The mean square radius and mean inverse radius of a quark pair in the Cornell potential, for l = 3

One particle moves in the 3D continuum with H = −½∇² + V, where V = −1/(2r) + r. Its lowest state with angular momentum l = 3 is ψ, with energy E₀. Enclose the mean square radius ⟨r²⟩ and the mean inverse radius ⟨1/r⟩, using trial functions that are r³ exp(−κr) times a polynomial of n terms. Bounds are rounded outwards. Widths are taken from the printed bounds; other table entries, intermediate steps and diagnostics use unrounded values.

The bound τ is rounded up, except where it multiplies another number. The table's energies E are rounded up too.

As r is convex in 1/r, it lies above its tangent at r = 3, 6 − 9/r. So V ≥ 6 − 19/(2r), and the second l = 3 level is at least β = 6 − (19/2)²/50 = 839/200 = 4.195.

Take the radial trial function φ = (1 − 10r)g, with g = r³ exp(−2r). Averages over the density g²r² are [rᵏ] = (k + 8)!/(40320×4ᵏ). Hφ = hg, with h = 95/(2r) − 97 + 21r − 10r². The squared norm is 1 − 45 + 1125/2 = 1037/2, while [(1 − 10r)h] = 95/4 − 572 + 8919/4 − 2475/2 + 12375/8 = 15927/8 ≈ 1990.88 and [h²] = 9025/14 − 9215/2 + 11404 − 11304 + 107145/8 − 51975/8 + 37125/8 = 429745/56 ≈ 7674.02. So E ≈ 3.8397, which before rounding leaves the variance σ² ≈ 0.057264. By Temple and Eckart, φ's angle to ψ has tan θ ≤ τ = σ/(β − E) = 0.23930/0.35532 ≈ 0.6735.

A small angle alone does not bound an unbounded A. But expanding ⟨ψ|A|φ⟩ about either state shows that their means differ by at most τ(Δ + Δ_ψ), where Δ and Δ_ψ are the standard deviations of A in φ and ψ. For A = r², φ has ⟨A⟩ = 34695/4148 ≈ 8.364 and ⟨A²⟩ = 3188295/33184, so Δ = 5.111. The gap limits ψ's spread: Aψ's excited part has the energy ½⟨A′²⟩, so Δ_ψ² ≤ ⟨A′²⟩/(2(β − E)) = 5.629⟨r²⟩. The unknown X = ⟨r²⟩ then obeys X ≤ 11.81 + 1.598√X, so X ≤ 18.72. From below, A ≥ 0 is enough (Weinhold): ⟨A⟩ ≥ ⟨ψ|A|φ⟩²/8.364 ≥ (8.364 − 0.6735×5.111)²/(8.364(1 + τ²)) ≈ 1.992.

For A = 1/r, φ has ⟨A⟩ = 411/1037 ≈ 0.3963 and ⟨A²⟩ = 1264/7259, so Δ = 0.1306. For l = 3, the kinetic energy T obeys T/2 − 1/(2r) ≥ −1/64, so T ≤ 2(H + 1/64), and Hardy's 1/r² ≤ 8T/49 gives Δ_ψ² ≤ 1.259 − ⟨A⟩² ≤ 1.110², with the lower bound found next. So ⟨A⟩ ≤ 0.3963 + 0.6735×(0.1306 + 1.110) ≈ 1.232. From below, A ≥ 0 is enough (Weinhold): ⟨A⟩ ≥ ⟨ψ|A|φ⟩²/0.3963 ≥ (0.3963 − 0.6735×0.1306)²/(0.3963(1 + τ²)) ≈ 0.1650.

Each row takes the round κ with the least τ, in a range set by a numerical estimate of ⟨r⟩, with round coefficients up to n = 2 and Ritz vectors beyond, all evaluated in exact rationals. The times leave out the search:
n | κ | ms | E | σ | τ | ⟨r²⟩ in φ | in ψ | ⟨1/r⟩ in φ | in ψ
1 | 5/3 | 1 | 3.88056 | 0.460 | 1.47 | 8.100 | [0.0, 39.4] | 0.4167 | [0.02, 2.30]
2 | 2 | 0.6 | 3.83969 | 0.239 | 0.674 | 8.364 | [1.9, 18.8] | 0.3963 | [0.16, 1.24]
3 | 5/2 | 0.8 | 3.81110 | 0.114 | 0.297 | 7.487 | [4.7, 11.0] | 0.4105 | [0.312, 0.766]
4 | 9/4 | 2 | 3.80608 | 0.0791 | 0.204 | 7.254 | [5.56, 9.44] | 0.4128 | [0.350, 0.654]
6 | 9/4 | 3 | 3.80548 | 0.0152 | 0.0390 | 7.246 | [6.94, 7.64] | 0.4125 | [0.402, 0.458]
8 | 7/3 | 4 | 3.80544 | 0.00345 | 0.00886 | 7.243 | [7.17, 7.34] | 0.4125 | [0.410, 0.423]
12 | 10/3 | 6 | 3.80544 | 4.66×10⁻⁵ | 0.000120 | 7.2426 | [7.2416, 7.2438] | 0.41255 | [0.41251, 0.41269]

The last intervals are 0.030% and 0.044% of their middles wide. Finite differences (uncertified) give ⟨r²⟩ = 7.243 and ⟨1/r⟩ = 0.4125, and the rest of the spectrum from 4.85, so β keeps 37% of the gap. The worked φ's true tan θ is 0.15, against 0.68. For ⟨r²⟩, the true Δ_ψ is 3.72, against the last row's bound of 6.10.